C–D stretches of acetyl cyanide, deuterated, with 2 quanta

In acetyl cyanide (SMILES CC(=O)C#N), take 3 C–D bonds that share their C atom (with D in place of H), and no other motion. With Δrᵢ a bond's extension and Morse parameters a = (1.91, 1.92, 1.92) Å⁻¹, let xᵢ = aᵢΔrᵢ ∈ ℝ, pᵢ = −i∂/∂xᵢ and yᵢ = 1 − exp(−xᵢ). Masses, angles and B3LYP/def2-SVP force constants, rounded, give in cm⁻¹

H = 35.7p₁² + 36(p₂² + p₃²) − 3.56(p₁p₂ + p₁p₃) − 3.02p₂p₃ + 37700y₁² + 36000(y₂² + y₃²) + 90(y₁y₂ + y₁y₃) + 300y₂y₃.

With eigenvalues E₀ ≤ E₁ ≤ … counted by multiplicity, enclose the cluster E₄ to E₉, in which the bonds share 2 quanta. All claims are about this model, not about experiment.

Bounds, including derived ones and the highest Ritz value, are rounded outwards (lower ones down, upper ones up), and the fraction paid for each cross term is rounded up. Percentages come from the printed numbers.

Uncoupled, the Morse levels are 2320.250(v + ½) − 35.7(v + ½)² for bond 1 and 2276.840(v + ½) − 36(v + ½)² for bonds 2, 3. In products of those states the cluster's diagonal energies are 7836.6 for |200⟩; 7864.2 for |110⟩, |101⟩; 7748.2 for |020⟩, |002⟩; 7820.5 for |011⟩. Moving one quantum gives elements such as ⟨200|H|110⟩ = −73.2, ⟨110|H|101⟩ = −41.0, ⟨110|H|011⟩ = −53.1 and ⟨020|H|011⟩ = −56.5; for harmonic bonds 1 and 2 with a single quantum it would be −1.78·32.06 + 45/32.06 = −55.7, where 32.06 is the geometric mean of √(37700/35.7) and √(36000/36). The eigenvalues of this block are the usual local-mode estimate, and are not bounds.

To count levels, pay for each cross term out of its two squares (2|ab| ≤ a² + b²). That leaves (0.9, 0.908, 0.908) of the pᵢ² terms and (0.996, 0.993, 0.993) of the yᵢ² terms, so H is at least a sum of Morse oscillators with levels 2196.776(v + ½) − 32.13(v + ½)² for bond 1 and 2161.972(v + ½) − 32.688(v + ½)² for bonds 2, 3. It gives E₄ ≥ 7363.7, which is 252 too low. But it has just 10 states with at most 2 quanta, and the lowest of the others, |003⟩, proves E₁₀ ≥ 9329.6.

That is 1372 above the highest Ritz value in those 10 products, 7957.97, so Temple's inequality, with that Ritz vector's variance, gives E₉ ≥ 7945.56. For the other levels it would divide by spacings inside the cluster. Lehmann's method needs only the outer gap: if (H − λ)(H − 9329.6) is negative on a j-dimensional space, then E_(10−j) > λ. The table gives the distance between Lehmann's and Ritz's bounds before rounding (but with their floating-point margins), for three levels and for the widest in the cluster, which is also given relative to the cluster's spread of 338.

quanta in the basis | functions | E₀ | E₄ | E₉ | widest | widest/spread | time
≤ 2 | 10 | 0.10 | 22 | 12 | 22 | 6.5% | 40 ms
≤ 4 | 35 | 0.00074 | 2.4 | 0.92 | 2.4 | 0.71% | 60 ms
≤ 6 | 84 | 8.0×10⁻⁶ | 0.023 | 0.014 | 0.023 | 0.0068% | 100 ms
≤ 8 | 165 | 3.4×10⁻⁷ | 0.00040 | 0.00025 | 0.00040 | 0.00012% | 400 ms

The best enclosures are 3408.05978 ≤ E₀ ≤ 3408.05979 and the following. The last column is the Ritz state's weight on products with all quanta in one bond, uncertified.

level | enclosure | block's eigenvalue | which is | weight
E₄ | [7615.81322, 7615.81363] | 7623.61 | too high | 0.47
E₅ | [7715.07859, 7715.07889] | 7720.53 | too high | 0.86
E₆ | [7770.91390, 7770.91422] | 7776.72 | too high | 0.77
E₇ | [7866.12265, 7866.12290] | 7869.45 | too high | 0.37
E₈ | [7930.62978, 7930.63000] | 7934.18 | too high | 0.14
E₉ | [7954.03873, 7954.03899] | 7957.57 | too high | 0.39

The same calculation encloses the lower clusters. The lowest 3 levels of a cluster span [174.58, 174.59] with 1 quantum and [155.10, 155.11] with 2. So for these C–D bonds the span provably shrinks from 1 to 2 quanta.

Gaps and ratios use the printed bounds unless stated. Intermediate decimals and uncertified values are each rounded from full precision.